Free energy of a sixteen-vertex model on the square lattice

Each edge of the infinite square lattice is empty (0) or carries a bond (1). A vertex has Boltzmann weight 1 with no bond, two bonds at a right angle or four bonds; 3 with three bonds; and is otherwise forbidden. Bound κ = lim Z^(1/N), where Z sums these weights on a rectangle of N vertices, with the outgoing edges free. The free energy per vertex is −kT ln κ.

Bounds are rounded outwards (lower ones down, upper ones up). Gaps and percentages come from the printed numbers.

Let λₙ and μₙ be the growth factors of Z per row on an open strip and on a cylinder, with rows of n vertices. Building Z column by column instead uses a matrix S that is symmetric, because the weights are mirror symmetric. Rayleigh's principle for S, with half of a strip as trial vector, gives κ^(n−m) ≥ λₙ/λₘ for even m < n, and tr Sⁿ gives κⁿ ≤ μₙ for even n (Calkin–Wilf).

Each growth factor is the top eigenvalue of a transfer matrix T, in which a row stands for the n edges that lead to the next. Rows equivalent under spatial symmetry form one class. Entry (i, j) sums the weights of all rows of class j that can follow one of class i. Rows that are forbidden, or that nothing can follow, are left out.

With no vertices a row is one free edge, so λ₀ = 2.
Strip of 1, on 0, 1: T = [1 5; 5 7], so λ₁ = 4 + √34 ≈ 9.8310.
Strip of 2, on 00, 01, 11: T = [1 2 17; 1 20 19; 17 38 25] has the characteristic factor x³ − 46x² − 468x + 4760, so λ₂ ≈ 53.123.
Cylinder of 2, joined both ways round, on 00, 01, 11: T = [1 0 11; 0 11 9; 11 18 19] has the characteristic factor x³ − 31x² − 44x + 1284, so μ₂ ≈ 31.087.
Strip of 3, on 000, 001, 010, 011, 101, 111: T = [1 2 0 8 1 56; 1 4 4 60 3 64; 0 8 0 24 56 40; 4 60 12 52 64 64; 1 6 56 128 9 72; 56 128 40 128 72 88] maps (11, 18, 16, 28, 30, 49) to (3045, 5053, 4456, 7828, 8397, 13616), so 3045/11 ≤ λ₃ ≤ 5053/18. Numerically, λ₃ ≈ 278.96.
Cylinder of 3, on 000, 001, 011, 111: T = [1 0 3 36; 0 2 42 28; 1 42 65 36; 36 84 108 28] maps (4, 6, 10, 15) to (574, 852, 1446, 2148), so 852/6 ≤ μ₃ ≤ 1446/10. Numerically, μ₃ ≈ 143.66.
Strip of 4, on 0000, 0001, 0010, 0011, 0101, 0110, 0111, 1001, 1011, 1111: T = [1 2 0 8 0 1 26 1 8 185; 1 4 4 8 4 13 200 3 16 211; 0 4 1 25 13 3 46 4 197 139; 4 8 25 197 27 7 152 4 223 217; 0 4 13 27 185 39 184 12 247 153; 1 26 6 14 78 9 42 185 278 193; 13 200 46 152 184 21 232 211 370 235; 1 6 8 8 24 185 422 9 24 241; 4 16 197 223 247 139 370 12 277 243; 185 422 278 434 306 193 470 241 486 313] maps (7, 12, 10, 18, 17, 17, 29, 20, 30, 50) to (10456, 17418, 15054, 26526, 25108, 25018, 42970, 29044, 44196, 74114), so 17418/12 ≤ λ₄ ≤ 15054/10. Numerically, λ₄ ≈ 1477.0.
Cylinder of 4, on 0000, 0001, 0011, 0101, 0111, 1111: T = [1 0 4 0 12 119; 0 2 12 3 138 93; 1 12 130 18 192 127; 0 6 36 119 240 63; 3 138 192 120 326 117; 119 372 508 126 468 199] maps (3, 4, 7, 6, 10, 18) to (2293, 3164, 5275, 4524, 7991, 14419), so 5275/7 ≤ μ₄ ≤ 14419/18. Numerically, μ₄ ≈ 787.96.

Each eigenvalue lies between a Rayleigh quotient and the largest ratio (Tv)ᵢ/vᵢ of a positive vector (Collatz–Wielandt), and what follows uses those enclosures unrounded, or the exact values. The table skips some odd n, takes the best m, and gives the least gap so far in ln κ over the estimated entropy, Δ ≈ 0.855 per vertex.
n | m | κ ≥ | κ ≤ | gap/Δ | time
1 | 0 | 4.9154 | – | – | <0.01 s
2 | 0 | 5.1537 | 5.5756 | 9.2% | <0.01 s
3 | 2 | 5.2511 | – | 7.0% | <0.01 s
4 | 2 | 5.2729 | 5.2982 | 0.56% | <0.01 s
5 | 4 | 5.2819 | – | 0.36% | <0.01 s
6 | 4 | 5.2837 | 5.2857 | 0.044% | <0.01 s
8 | 6 | 5.28473 | 5.28489 | 0.0035% | <0.01 s
10 | 8 | 5.284819 | 5.284833 | 0.00031% | 0.01 s
12 | 10 | 5.2848262 | 5.2848274 | 2.7×10⁻⁵% | 0.03 s
14 | 12 | 5.284826843 | 5.284826941 | 2.2×10⁻⁶% | 0.1 s
16 | 14 | 5.2848268952 | 5.2848269039 | 1.9×10⁻⁷% | 0.6 s

Parity matters here: λ₂/λ₁ = 5.404 exceeds κ and μ₃^(1/3) = 5.237 is below κ. In ln κ, the row n = 4 lies 0.26% of Δ below the best lower bound and 0.30% above the best upper one, whereas the naive λ₄^(1/4) = 6.199 lies 19% above the upper.

Altogether 1.6648398648 ≤ ln κ ≤ 1.6648398665. Averaging each vertex weight independently, like Pauling, gives κ ≈ 4 × 18/16 = 4.5000, whose logarithm lies 19% of Δ below the lower bound.